Order of two Bloch levels at k = (1, 0, 0) in a body-centred tetragonal lattice with space group I4̄2m

A particle in the infinite continuum has H = −∇² + V, with

V = C₁ − C₂
C₁ = cos 2x cos y cos z + cos x cos 2y cos z
C₂ = sin 2x sin y sin z + sin x sin 2y sin z

The coordinates are the phases bᵢ·r of the conventional cell's reciprocal basis, so ∇² = ∂x² + ∂y² + 1.5∂z², with energies in units of ħ²b₁²/2m. Reciprocal vectors G = (h, j, l) have integer entries with h + j + l even, and |G|² = h² + j² + 1.5l².

At Bloch vector k = (1, 0, 0), sector A is even under (x, y, z) → (y, x, z), and odd under (−y, −x, z). Sector B is odd under (−y, −x, z) and (−y, x, −z). Bound their lowest levels, E_A and E_B, and Δ = E_B − E_A.

Bounds are rounded outwards (lower ones down, upper ones up), and each term in a sum's upper bound is rounded up. Percentages and bounds on Δ come from the printed numbers.

Term by term V ≥ −(1×2 + 1×2) = −4, and subdividing the cell proves V ≥ v = −2.01.

Sector A has symmetrized waves of kinetic energy 1, 3.5, 3.5, …, of which ten are needed.

function | kinetic energy t | mean square
f₁ = sin x + sin y | 1 | 1
f₂ = sin(x + y) sin z | 3.5 | 1/4
f₃ = sin(x + y) cos z | 3.5 | 1/4
f₄ = sin 2x sin z + sin 2y sin z | 5.5 | 1/2
f₅ = sin(2x + 2y) sin z | 9.5 | 1/4
f₆ = sin(2x + 2y) cos z | 9.5 | 1/4
f₇ = sin(3x + y) sin z + sin(x + 3y) sin z | 11.5 | 1/2
f₈ = sin(3x + y) cos z + sin(x + 3y) cos z | 11.5 | 1/2
f₉ = sin(3x − y) sin z − sin(x − 3y) sin z | 11.5 | 1/2
f₁₀ = sin(3x − y) cos z − sin(x − 3y) cos z | 11.5 | 1/2

C₁f₁ = −(1/2) f₃ + (1/2) f₆ + (1/4) f₈ + (1/4) f₁₀
C₂f₁ = (1/2) f₂ + (1/2) f₄ − (1/2) f₅ − (1/4) f₇ + (1/4) f₉
Vf₁ = −0.5 f₂ − 0.5 f₃ − 0.5 f₄ + 0.5 f₅ + 0.5 f₆ + 0.25 f₇ + 0.25 f₈ − 0.25 f₉ + 0.25 f₁₀

So f₁ has energy θ = 1, and squared couplings (after normalization) w₂ = 0.5²/4 = 0.0625, w₃ = 0.5²/4 = 0.0625, w₄ = 0.5²/2 = 0.125, w₅ = 0.5²/4 = 0.0625, w₆ = 0.5²/4 = 0.0625, w₇ = 0.25²/2 = 0.03125, w₈ = 0.25²/2 = 0.03125, w₉ = 0.25²/2 = 0.03125 and w₁₀ = 0.25²/2 = 0.03125. W = V − v is nonnegative with mean 2.01 in f₁, so Cauchy–Schwarz gives W ≥ |Wf₁⟩⟨Wf₁|/⟨f₁, Wf₁⟩ (Aronszajn). This rank-one term lifts the lowest level of −∇² + v from −1.01 to at least E, for any E between that and the next level, 1.49, at which Σ w/(t + v − E) ≤ 2.01²/(E + 1.01) − 2.01. At E = 0.77 the left side is 0.125/0.72 + 0.125/2.72 + 0.125/6.72 + 0.125/8.72 ≤ 0.174 + 0.046 + 0.019 + 0.015 = 0.254 and the right is at least 0.259, so E_A ≥ 0.77. V averages 0 in f₄, so f₁ + u f₄ has energy (1 − 0.5 u + 2.75 u²)/(1 + 0.5 u²), and u = 0.11 gives E_A ≤ 0.98.

Sector B starts at t = 1, 5, 5.5, …, of which four are needed.

function | t | mean square
g₁ = cos x − cos y | 1 | 1
g₂ = cos 2x cos z − cos 2y cos z | 5.5 | 1/2
g₃ = cos 3x cos y cos z − cos x cos 3y cos z | 11.5 | 1/4
g₄ = sin 3x sin y sin z − sin x sin 3y sin z | 11.5 | 1/4

C₁g₁ = −(1/2) g₂ + (1/2) g₃
C₂g₁ = (1/2) g₄
Vg₁ = −0.5 g₂ + 0.5 g₃ − 0.5 g₄

Here θ = 1, and w₂ = 0.5²/2 = 0.125, w₃ = 0.5²/4 = 0.0625 and w₄ = 0.5²/4 = 0.0625. Now W has mean 2.01, and E = 0.938 lies between −1.01 and 2.99. The sum is 0.125/2.552 + 0.125/8.552 ≤ 0.0490 + 0.0147 = 0.0637, against 2.01²/1.948 − 2.01 ≥ 0.0639, so E_B ≥ 0.938. V averages 0 in g₂, so g₁ + u g₂ has energy (1 − 0.5 u + 2.75 u²)/(1 + 0.5 u²), and u = 0.11 gives E_B ≤ 0.973.

So far −0.042 ≤ Δ ≤ 0.203, which leaves the order open. Now let P project on a sector's n functions of least kinetic energy, listed above or not. Ritz's upper bound ignores the rest. Schur's lower bound keeps the couplings to them, but lowers V to −2.01 among them. Aronszajn's lowers W = V + 2.01 ≥ 0 to WP(PWP)⁻¹PW, and also bounds the second level, which Temple's inequality needs.

sector | n | Ritz (upper) | Schur | Aronszajn | Temple | (upper − best lower)/splitting | time
A | 1 | 1.00 | 0.75 | 0.77 | −0.03 | 364% | 4 ms
A | 3 | 0.951 | 0.870 | 0.873 | 0.753 | 124% | 4 ms
A | 7 | 0.925 | 0.889 | 0.890 | 0.817 | 55% | 5 ms
A | 16 | 0.910 | 0.894 | 0.894 | 0.855 | 25% | 5 ms
A | 36 | 0.897121 | 0.897045 | 0.897045 | 0.896444 | 0.12% | 9 ms
A | 85 | 0.8970525 | 0.8970512 | 0.8970512 | 0.8970355 | 0.0021% | 22 ms
A | 194 | 0.89705129 | 0.89705128 | 0.89705128 | 0.89705126 | 1.6×10⁻⁵% | 87 ms
B | 1 | 1.000 | 0.936 | 0.938 | 0.874 | 98% | 4 ms
B | 3 | 0.973 | 0.957 | 0.957 | 0.939 | 25% | 4 ms
B | 7 | 0.973 | 0.957 | 0.957 | 0.939 | 25% | 5 ms
B | 16 | 0.960215 | 0.960190 | 0.960190 | 0.960074 | 0.040% | 5 ms
B | 37 | 0.9601938 | 0.9601926 | 0.9601926 | 0.9601842 | 0.0019% | 8 ms

Hence 0.06314131 ≤ Δ ≤ 0.06314252, and A is lower. Among all the levels at this k (uncertified), E_A is shared by bands 2 and 3 and E_B is band 4.

First-order perturbation theory gives Δ = 0, missing the splitting. Second order gives 1 − 0.125/2.5 − 0.125/4.5 − 0.125/8.5 − 0.125/10.5 ≈ 0.89561 for A, which is provably too low, by about 2.3% of |Δ|. For B it gives 1 − 0.125/4.5 − 0.125/10.5 ≈ 0.96032, which is provably too high, by about 0.20% of |Δ|.

Against E_B ≈ 0.96019, at n = 7 the Ritz value, 0.97220, is 0.01201 too high and the Schur bound, 0.95738, is 0.00281 too low. The omitted part of the state has mean kinetic energy 12 and mean potential −0.03 (uncertified), where the bound assumes −2.01. Giving every omitted function the least of their kinetic energies, 11.5, makes the Schur bound 0.95731, which changes its error by under 5%. Using the floor −4 instead makes the Schur bound 0.95289, which multiplies its error by 2.6.